A lower bound from overlapping impurity models for a 14-site piece of the square lattice in the Hubbard model

The sites, with one orbital each, lie on a square grid:

 1   2   3
 4   5   6   7   8
     9      10  11  12
                13  14

The 17 nearest-neighbour bonds are 1–2–3, 4–5–6–7–8, 10–11–12, 13–14, 1–4, 2–5, 3–6, 5–9, 7–10, 8–11, 11–13 and 12–14. The Hamiltonian is H = −t Σ hᵢⱼ + U Σ nᵢ↑nᵢ↓, where hᵢⱼ = Σσ (c†ᵢσ cⱼσ + h.c.) hops along a bond. Here t = 1 and U = 2, so energies are in units of t.

We bound E₀, the lowest energy of this finite lattice model with 12 electrons, by writing H as small impurity models plus free electrons.

Bounds are rounded outwards (lower ones down, upper ones up). Gaps and their percentages come from the printed numbers.

The one-electron levels are ±2.655, ±2.409, ±1.586, ±0.967, ±0.793, ±0.257 and 0 (twice), so 12 free electrons close a shell below a gap of 0.257. The best determinant found, which breaks spin symmetry with |n↑ − n↓| up to 0.63, gives −12.225 and a matrix-product state of bond dimension 320 gives E₀ ≤ −12.969. The difference, 0.744, serves as the correlation energy.

Let P be the spin-summed density matrix of free electrons at a temperature τ. For τ = 0.3, the best of seven tried for single sites, the chemical potential is −0.27 and the occupations, each rounded from its full value, are over 1.99 (×2), 1.98, 1.82, 1.70, 0.97, 0.57 (×2), 0.29, 0.06, 0.03 and under 0.01 (×3). In P, site i is tied to just one other orbital, its bath fᵢ ∝ Σ Pᵢⱼcⱼ over j ≠ i. Since 2n↑n↓ = (n − 1)² + (n − 1), we take from H, for each site, the two-orbital piece (nᵢ − 1)² − vΣσ(c†ᵢσfᵢσ + h.c.) + a(nᵢ − 1) + b(Σσ f†ᵢσfᵢσ − 1), with fᵢ normalized. What remains has no interaction, and the lowest energies of all the parts add up to a lower bound, although the fᵢ overlap. A piece's lowest energy is taken over all electron numbers. Below, fᵢ is row i of 100P, rounded and without its smallest entries, for the first of the equivalent sites; v, a and b are tuned; and the slack is the piece's mean in the symmetry-averaged trial state less its bound.

sites | fᵢ ∝ | v | a | b | energy ≥ | slack
1 | 61c₄ + 53c₂ − 24c₉ − 23c₆ + 5c₅ − 5c₇ + 5c₈ + 5c₁₀ + 4c₁₁ − 3c₁₄ | 0.42 | 0.44 | 0.17 | −0.4898 | 0.068
2 | 58c₃ + 53c₁ + 23c₅ − 14c₇ + 11c₄ + 8c₆ + 6c₁₁ − 4c₁₄ − 3c₈ − 3c₉ − 3c₁₀ | 0.37 | 0.42 | 0.01 | −0.4206 | 0.104
3 | 58c₂ + 53c₆ − 29c₄ − 20c₉ − 8c₈ − 8c₁₀ + 5c₇ − 4c₁₁ + 4c₁₄ + 3c₅ + 3c₁₂ + 3c₁₃ | 0.44 | 0.47 | 0.15 | −0.5295 | 0.067
4 | 61c₁ + 44c₅ − 29c₃ + 11c₂ + 9c₉ − 6c₆ | 0.3 | 0.31 | 0.04 | −0.2915 | 0.107
5 | 67c₉ + 44c₄ + 38c₆ + 23c₂ + 5c₁ − 5c₈ − 5c₁₀ + 3c₃ | 0.6 | 0.33 | 0.23 | −0.8018 | 0.068
6 | 53c₃ + 51c₇ + 38c₅ − 23c₁ − 16c₁₁ + 9c₁₄ + 8c₂ + 7c₉ − 6c₄ + 3c₈ + 3c₁₀ | 0.45 | 0.49 | 0.14 | −0.5505 | 0.085
7 | 51c₆ + 47c₈ + 47c₁₀ − 14c₂ − 11c₁₂ − 11c₁₃ + 10c₁₁ − 9c₉ − 9c₁₄ − 5c₁ + 5c₃ | 0.33 | 0.31 | −0.21 | −0.3711 | 0.132
8, 10 | 47c₇ + 44c₁₁ + 20c₁₀ − 16c₁₄ − 8c₃ + 5c₁ − 5c₅ − 3c₂ + 3c₆ | 0.21 | 0.47 | −0.18 | −0.2064 | 0.144
9 | 67c₅ − 24c₁ − 20c₃ + 9c₄ − 9c₇ + 7c₆ + 4c₁₁ − 3c₂ | 0.27 | 0.44 | 0.13 | −0.2489 | 0.065
11 | 44c₈ + 44c₁₀ + 40c₁₂ + 40c₁₃ − 16c₆ + 12c₁₄ + 10c₇ + 6c₂ + 4c₁ − 4c₃ + 4c₉ | 0.35 | 0.25 | −0.31 | −0.4119 | 0.136
12, 13 | 56c₁₄ + 40c₁₁ + 21c₁₃ − 11c₇ + 3c₃ | 0.23 | 0.46 | −0.21 | −0.2411 | 0.112
14 | 56c₁₂ + 56c₁₃ − 16c₈ − 16c₁₀ + 12c₁₁ + 9c₆ − 9c₇ − 4c₂ + 4c₃ − 3c₁ | 0.33 | 0.46 | −0.08 | −0.3747 | 0.106

The 14 pieces add up to at least −5.3853. H's one-body matrix less theirs has eigenvalues e = −2.100, −1.553, −0.930, −0.597, −0.578, −0.575 (twice), −0.574, −0.572, −0.550, −0.245, 0.667, 1.135 and 1.777, and the remainder is Σ e(n − 1) over those orbitals, plus (U/2)(12 − 14) = −2. With 12 electrons Σ e(n − 1) is at least −7.397, so E₀ ≥ −2 − 7.397 − 5.3853 = −14.7823. The 14 pieces' slacks add up to 1.450, which is 80% of the 1.8133 between this and the upper bound. The pieces take so much hopping that the gap at the Fermi level shrinks from 0.257 to almost nothing in the remainder.

With P unrounded, τ sets how far the baths reach. A piece can also be a bond with its baths (orthogonalized to it and each other), any one-body terms and tuned shares of U. Each bound is found and verified in about 0.2 s for sites and 1.3 s for bonds, and gaps are shares of the correlation energy.

τ | neighbours' share of Σ Pᵢⱼ², i ≠ j | E₀ ≥ from 14 sites | gap | E₀ ≥ from 17 bonds | gap
0.1 | 81% | −14.976 | 270% | −14.084 | 150%
0.2 | 84% | −14.796 | 246% | −14.062 | 147%
0.3 | 88% | −14.771 | 242% | −14.007 | 140%
0.5 | 93% | −14.888 | 258% | −13.910 | 126%
0.7 | 96% | −15.028 | 277% | −13.876 | 122%
1 | 98% | −15.198 | 300% | −13.903 | 126%
2 | 99.6% | −15.366 | 322% | −13.969 | 134%

Without baths, the bounds and gaps are −17.336 (587%) for sites, −16.123 (424%) for bonds, −15.331 (317%) for triples and −14.212 (167%) for connected sets of four. At best, −13.876 ≤ E₀ ≤ −12.969. At other U, the best of those temperatures give:

U | best determinant | E₀ ≤ | τ | E₀ ≥ from sites | gap | τ | E₀ ≥ from bonds | gap
0.5 | −15.964 | −16.022 | 0.1 | −16.337 | 543% | 0.1 | −16.158 | 234%
1 | −14.600 | −14.801 | 0.1 | −15.699 | 447% | 0.1 | −15.253 | 225%
4 | −8.927 | −10.452 | 0.7 | −13.698 | 213% | 1 | −11.920 | 96%
8 | −6.259 | −7.987 | 2 | −12.392 | 255% | 1 | −10.062 | 120%